Density-matrix conditions for a C₁₀H₁₀ cation with one square in the extended Hubbard model

The neutral parent is C₁₀H₁₀, with the SMILES [CH2]C([CH2])=C1C=C(C=C)C1=C. Its 10 carbons, numbered in that order, have one π orbital each, and the 10 bonds are 1–2–3, 4–5–6–7–8, 9–10, 2–4, 4–9 and 6–9. The Hamiltonian is H = −t Σ hᵢⱼ + U Σ nᵢ↑nᵢ↓ + V Σ (nᵢ − 1)(nⱼ − 1), where hᵢⱼ = Σσ (c†ᵢσ cⱼσ + h.c.) hops along a bond. Here t = 1, U = 4 and V = 1 on the bonds, so energies are in units of t.

We bound E₀, the lowest energy of this finite lattice model with nine π electrons and any spin, by minimizing ⟨H⟩ under conditions that every two-electron density matrix obeys. The dual solutions are verified in interval arithmetic.

Bounds are rounded outwards (lower ones down, upper ones up). Gaps, gains and their percentages come from the printed numbers.

The Hückel levels are ±2.407, ±1.618, ±1.099, ±0.618 and 0 (twice), so nine free electrons leave an open shell, with one in the two orbitals at 0. The best determinant found gives E₀ ≤ −6.361 and a Lanczos vector of spin 1/2 over 52,920 determinants gives E₀ ≤ −7.389, a correlation energy of 1.028.

Averaged over spin rotations and the symmetry (1↔3), the one- and two-electron density matrices have 1883 distinct entries, which fix ⟨H⟩ and are tied by ⟨Σnᵢ⟩ = 9 and ⟨c†c(Σnᵢ − 9)⟩ = 0. Condition D asks for ⟨A†A⟩ ≥ 0 for every combination A of products cc, which gives blocks of 55 singlet and 45 triplet pairs. Alone, it lets all 36 electron pairs take the ground state of two electrons with the one-body terms divided by 8, after the products of charges are expanded. That energy is at least −1.1035 for a singlet and −1.1011 for a triplet, so E₀ ≥ 10 + 36×(−1.1035) = −29.7260. This puts 5.33 electrons in one orbital.

Q does the same for c†c†, and G for c†c less a constant, with 100 charge and 100 spin operators. T1 and T2 ask for ⟨A†A + AA†⟩ ≥ 0 with A made of ccc or of c†cc, in which three-electron terms cancel. Here their terms lie on at most two atoms or on one of the 14 connected triples. Symmetry splits the blocks further.

conditions | largest block | seconds | E₀ ≥ | gap/correlation energy
DQ | 46 | 3.8 | −10.968 | 348%
DG | 82 | 8.7 | −7.995 | 59%
DQG | 82 | 12 | −7.933 | 53%
DQG + T1 | 98 | 16 | −7.750 | 35%
DQG + T2 terms within a bond | 82 | 12 | −7.933 | 53%
DQG + T2 terms on any two atoms | 228 | 18 | −7.839 | 44%
DQG + T1 + T2 | 303 | 36 | −7.659 | 26%

The optima found violate the missing conditions by these lowest eigenvalues, for A with a unit vector of coefficients over distinct products of spin orbitals.

optimum | Q (singlet, triplet) | G (charge, spin) | T1 (spin ½, 3/2) | T2 (spin ½, 3/2)
D | −3.3, −3.3 | −15, −19 | −3.2, −1.7 | −13, −13
DQ | imposed | −1.1, −0.42 | −0.37, −0.21 | −0.97, −0.39
DG | −0.060, −0.014 | imposed | −0.045, −0.027 | −0.057, −0.025
DQG | imposed | imposed | −0.045, −0.023 | −0.041, −0.023
DQG + T1 | imposed | imposed | imposed | −0.020, −0.015

A most violated T2 operator at the DQG optimum has 2%, 71% and 27% of its weight on one, two and three atoms. Of the 0.274 that T1 and T2 gain together, T1 alone brings 67% and T2 within bonds 0%. Taking one block out of DQG lowers its unrounded bound by 2.947 for G's charge block, 0.305 for D's singlets, 0.226 for G's spin block, 0.057 for Q's singlets, 0.015 for D's triplets and 0.001 for Q's triplets. Some of the uncertified optimal moments compare with the symmetry-averaged trial state's as follows.

moment | DQ | DQG | all five | trial state
⟨n₁⟩ | 0.830 | 0.892 | 0.900 | 0.927
⟨n₂⟩ | 0.975 | 0.928 | 0.949 | 0.967
⟨n₄⟩ | 0.928 | 0.850 | 0.809 | 0.729
⟨n₅⟩ | 0.913 | 0.914 | 0.923 | 0.964
⟨n₆⟩ | 0.946 | 0.845 | 0.814 | 0.734
⟨n₁↑n₁↓⟩ | 0.013 | 0.032 | 0.040 | 0.047
⟨n₂↑n₂↓⟩ | 0.097 | 0.124 | 0.144 | 0.153
⟨n₄↑n₄↓⟩ | 0.060 | 0.067 | 0.082 | 0.072
⟨n₅↑n₅↓⟩ | 0.034 | 0.075 | 0.099 | 0.134
⟨n₆↑n₆↓⟩ | 0.071 | 0.070 | 0.088 | 0.076
⟨h₁₂⟩ | 0.775 | 1.049 | 1.034 | 1.041
⟨h₂₄⟩ | 0.702 | 0.826 | 0.906 | 0.853
⟨h₄₅⟩ | 0.570 | 0.962 | 0.980 | 1.057
⟨h₄₉⟩ | 0.565 | 0.663 | 0.669 | 0.626
⟨h₅₆⟩ | 0.578 | 0.894 | 0.963 | 1.042
⟨S₁·S₂⟩ | −0.204 | −0.291 | −0.263 | −0.263
⟨S₂·S₄⟩ | −0.182 | −0.161 | −0.156 | −0.110
⟨S₄·S₅⟩ | −0.135 | −0.238 | −0.211 | −0.189
⟨S₄·S₉⟩ | −0.130 | −0.122 | −0.102 | −0.072
natural occupation 4 | 1.192 | 1.518 | 1.562 | 1.731
natural occupation 5 | 0.793 | 0.845 | 0.894 | 1.000
natural occupation 6 | 0.718 | 0.536 | 0.414 | 0.228

As the electron number N varies, the first three rungs give these lower bounds.

N | best determinant | trial spin | E₀ ≤ | DQ | DG | DQG | last gap/correlation energy
8 | −6.929 | 0 | −7.995 | −10.877 | −8.589 | −8.527 | 50%
9 | −6.361 | 1/2 | −7.389 | −10.968 | −7.995 | −7.933 | 53%
10 | −5.454 | 1 | −6.243 | −10.294 | −6.631 | −6.585 | 43%
11 | −2.361 | 1/2 | −3.389 | −6.968 | −4.291 | −3.933 | 53%
12 | 1.071 | 0 | 0.005 | −2.877 | −1.219 | −0.527 | 50%